Quenched free energy of a disordered Widom–Rowlinson chain

Two species share an infinite chain, one particle to a site, and unlike ones may not be neighbours. A step adds a site, with weight u or v for a particle of the first or second species, or w if it is empty. Steps are independently of type A with u = 4 or B with u = 1, with probabilities 3/4 and 1/4, and v = 1 and w = 2 throughout. Bound γ = lim ⟨ln Z⟩/N = −βf per step.

Bounds are rounded outwards (lower ones down, upper ones up), as are the least and greatest ratios below. Gaps come from the printed numbers.

The state is the last site: empty, first or second species. From the old state (row) to the new (column), the transfer matrices are A = [2 4 1; 2 4 0; 2 0 1] and B = [2 1 1; 2 1 0; 2 0 1].

By Jensen, averaging Z itself bounds γ from above: (3/4)A + (1/4)B = [8 13 4; 8 13 0; 8 0 4]/4 has the characteristic polynomial 4λ³ − 25λ² + 13λ + 26 and top eigenvalue 5.4313, so γ ≤ 1.6922. Multiplying each type's matrix by some c > 0 only adds ⟨ln c⟩ to γ, but can improve this annealed bound (Morita). Annealing shifts the types' frequencies to 0.846 and 0.154, and c = (4, 7) counters that. It gives [38 55 19; 38 55 0; 38 0 19]/4, with eigenvalue 24.2520, and subtracting (3/4) ln 4 + (1/4) ln 7 leaves γ ≤ 1.6624. Such weights on runs of 2, 3 and 4 steps give 1.662182, 1.6621700 and 1.6621694. From below, ln Z is convex in the entries' logarithms, so each entry may be replaced by its geometric mean: [2 2.82843 1; 2 2.82843 0; 2 0 1] has eigenvalue 5.0457, and γ ≥ 1.6185.

End the product of matrices with the column e = (2, 2, 1), which doesn't change γ. A step M after the k steps W multiplies Z by a weighted mean of the ratios of WMe's components to We's, whatever came earlier. So the mean logarithms of the least and greatest ratio bound γ.
k = 0: Ae = (13, 12, 5): 5 to 13/2; Be = (7, 6, 5): 3 to 5. So (3/4) ln 5 + (1/4) ln 3 ≤ γ ≤ (3/4) ln(13/2) + (1/4) ln 5, or 1.481 ≤ γ ≤ 1.807.
k = 1: AAe = (79, 74, 31): 79/13 to 31/5; ABe = (43, 38, 19): 19/6 to 19/5; BAe = (43, 38, 31): 43/7 to 19/3; BBe = (25, 20, 19): 10/3 to 19/5. So (9/16) ln(79/13) + (3/16) ln(19/6) + (3/16) ln(43/7) + (1/16) ln(10/3) ≤ γ ≤ (9/16) ln(31/5) + (1/4) ln(19/5) + (3/16) ln(19/3), or 1.646 ≤ γ ≤ 1.707.
k = 2: AAAe = (485, 454, 189): 189/31 to 485/79; AABe = (257, 238, 105): 119/37 to 105/31; ABAe = (269, 238, 117): 117/19 to 119/19; ABBe = (149, 130, 69): 65/19 to 69/19; BAAe = (263, 232, 189): 189/31 to 263/43; BABe = (143, 124, 105): 62/19 to 105/31; BBAe = (155, 124, 117): 117/19 to 31/5; BBBe = (89, 70, 69): 7/2 to 69/19. So 1.654 ≤ γ ≤ 1.674.
k = 3: AAAAe = (2975, 2786, 1159): 6.132 to 6.137; AAABe = (1571, 1466, 619): 733/227 to 619/189; AABAe = (1607, 1490, 655): 131/21 to 745/119; AABBe = (887, 818, 367): 409/119 to 367/105; ABAAe = (1643, 1454, 715): 6.107 to 55/9; ABABe = (887, 782, 391): 23/7 to 391/117; ABBAe = (923, 806, 427): 427/69 to 31/5; ABBBe = (527, 458, 247): 229/65 to 247/69; BAAAe = (1613, 1424, 1159): 6.132 to 178/29; BAABe = (857, 752, 619): 94/29 to 619/189; BABAe = (893, 776, 655): 131/21 to 194/31; BABBe = (497, 428, 367): 107/31 to 367/105; BBAAe = (947, 758, 715): 947/155 to 379/62; BBABe = (515, 410, 391): 205/62 to 391/117; BBBAe = (551, 434, 427): 427/69 to 31/5; BBBBe = (317, 248, 247): 124/35 to 247/69. The unrounded ratios give 1.6608 ≤ γ ≤ 1.6655.

Gaps are relative to the plain annealed bound's excess over the last row's midpoint, 0.0300.
k | sequences | γ ≥ | γ ≤ | gap | time
3 | 16 | 1.6608 | 1.6655 | 16% | <0.01 s
4 | 32 | 1.6616 | 1.6631 | 5.0% | <0.01 s
5 | 64 | 1.66204 | 1.66243 | 1.3% | <0.01 s
6 | 128 | 1.66213 | 1.66225 | 0.40% | <0.01 s
7 | 256 | 1.662159 | 1.662191 | 0.11% | <0.01 s
8 | 512 | 1.6621663 | 1.6621754 | 0.030% | <0.01 s
10 | 2,048 | 1.66216905 | 1.66216980 | 0.0025% | 0.01 s

The periodic chain AABA = [274 480 99; 252 448 90; 114 192 43] grows at 1.6581 per step, below γ. Long pure stretches, with eigenvalues 6.1355 and (3 + √17)/2, give 1.6781, above γ.